Is there a gap in a qubit chain with the moves 001 ↔ 100 and 011 ↔ 101?

Each site of an infinite chain has the states |0⟩, |1⟩, and H = Σhᵢ, where hᵢ acts on 3 consecutive sites as P₁ + P₂ + 2P₃, with orthogonal projectors on
P₁: 3|001⟩ − 2|100⟩
P₂: |011⟩ + 2|101⟩
P₃: |010⟩
Bound Δ, the infimum of the positive spectrum over all finite defects and domain walls between zero-energy states.

All bounds are rounded outwards (lower ones down, upper ones up). The percentage width comes from the printed bounds, as does the percentage after “at least”, which is rounded down.

The moves conserve the count N(1). Up to period 3, the repeating patterns on which no term acts are 0 and 1.

Upper bounds. H maps a finite defect in such patterns only to other shapes and positions of it, and any positive level among these is at least Δ (z is the Bloch phase per step, tried at ±1). A search of hundreds of defects for low levels gave these examples:
- …000 1 000… only hops, in steps of 2. On it 13H = 39 − 6z − 6z⁻¹. At z = 1 this is 27/13.
- …111 0 111… only hops, in steps of 1. On it 5H = 5 + 2z + 2z⁻¹. At z = −1 this is 1/5.

On 4 sites, h₁+h₂ splits the strings on which it acts into connected classes:
0001 0100: [[9,−6], [−6,30]]/13, characteristic polynomial 13x² − 39x + 18, eigenvalues (39 − 3√65)/26, (39 + 3√65)/26
0010 1000: [[35,−6], [−6,4]]/13, characteristic polynomial 13x² − 39x + 8, eigenvalues (39 − √1105)/26, (39 + √1105)/26
0011 0101 1001 1100: [[58,26,−30,0], [26,182,0,0], [−30,0,65,−30], [0,0,−30,20]]/65, characteristic polynomial 845x⁴ − 4225x³ + 5956x² − 2320x + 32, eigenvalues 0.0143, 0.619, 1.48, 2.89
0110 1010: [[1,2], [2,14]]/5, characteristic polynomial 5x² − 15x + 2, eigenvalues (15 − √185)/10, (15 + √185)/10
0111 1011 1101: [[1,2,0], [2,5,2], [0,2,4]]/5, eigenvalues 0, 3/5, 7/5

On 5 sites, h₁+h₂+h₃ has these lowest classes:
00001 00100 10000: [[9,−6,0], [−6,39,−6], [0,−6,4]]/13, characteristic polynomial 169x³ − 676x² + 471x − 72, eigenvalues 0.216, 0.623, 3.16
00011 00101 01001 01100 10001 10100: [[58,26,−30,0,0,0], [26,227,0,0,−30,0], [−30,0,195,−30,0,0], [0,0,−30,33,0,26], [0,−30,0,0,65,−30], [0,0,0,26,−30,202]]/65, eigenvalues 0.342, 0.741, 0.863, 3.14, …
00110 01010 10010 11000: [[58,26,−30,0], [26,312,0,0], [−30,0,195,−30], [0,0,−30,20]]/65, characteristic polynomial 845x⁴ − 7605x³ + 19814x² − 14020x + 2208, eigenvalues 0.221, 0.773, 3.16, 4.84
00111 01011 01101 10011 10101 11001 11100: [[58,26,0,−30,0,0,0], [26,195,26,0,0,0,0], [0,26,65,0,26,0,0], [−30,0,0,78,26,−30,0], [0,0,26,26,234,0,0], [0,0,0,−30,0,65,−30], [0,0,0,0,0,−30,20]]/65, eigenvalues 0.0186, 0.449, 0.880, 1.06, …
01110 10110 11010: [[1,2,0], [2,5,2], [0,2,14]]/5, characteristic polynomial 25x³ − 100x² + 81x − 2, eigenvalues 0.0255, 1.09, 2.89
01111 10111 11011 11101: [[1,2,0,0], [2,5,2,0], [0,2,5,2], [0,0,2,4]]/5, characteristic polynomial x(x − 1)(25x² − 50x + 17), eigenvalues 0, (5 − 2√2)/5, 1, (5 + 2√2)/5

Lower bounds. Let εₘ be the least nonzero level of m consecutive terms with open ends. Terms more than 2 apart commute, so their products are ≥ 0, and ‖h‖ ≤ 2. Squaring the block and adding its translates, as Knabe did, then gives Δ ≥ (mεₘ − 2² × 2)/(m − 2), which no length below makes positive. More flexibly, a semidefinite program makes Σᵢⱼhᵢhⱼ/(m − |i − j|) − γΣhᵢ/m + Y⊗1 − 1⊗Y ≥ 0 on the block, where Y acts on the excited states of m − 1 terms, within each class of strings that they connect. Over all translates Y cancels and only distant products are missing, so H² ≥ γH and Δ ≥ γ.
m | largest matrix | εₘ ≥ | in the class of | unknowns in Y | γ | seconds
3 | 7 | 0.0185 | 00111 | 22 | fails (≈ −0.47) | 0.02
4 | 13 | 0.00571 | 011110 | 80 | 0.199999 | 0.04
5 | 24 | 0.00137 | 0111110 | – | not run | <0.01
6 | 46 | 0.000339 | 01111110 | – | not run | 0.01
7 | 86 | 0.00008 | 011111110 | – | not run | 0.02
8 | 166 | 0.00002 | 0111111110 | – | not run | 0.06
9 | 314 | 0.000005 | 01111111110 | – | not run | 0.2

What mattered at m = 4. Each version of that inequality is limited by a worst block state (uncertified), whose products at distance 0, 1, … add up to about the best γ, in units of its energy. With Y = 0 it has 23, 28, 29, 20% of its energy on successive terms, whereas Y forces equal shares.
version | % of its energy in the leading parts of h | products by distance | γ
Y = 0 | P₁: 43, P₃: 35, P₂: 22 | 1.346, −0.898, −1.133, 0.168 | none
no products beyond distance 2 | P₁: 46, P₃: 39, P₂: 15 | 1.386, −0.774, −0.779 | none
full | P₂: 100 | 1.000, −0.800, ≈0, ≈0 | 0.199999

So 0.199999 ≤ Δ ≤ 1/5, a width of under 0.001% of the upper bound. The level ε₉ ≤ 0.000006, with ≈0, ≈0, <1, <1, 1, 4, 14, 58, 23% of its energy on successive terms, lies at least 99% below Δ: the ends put it inside the bulk gap.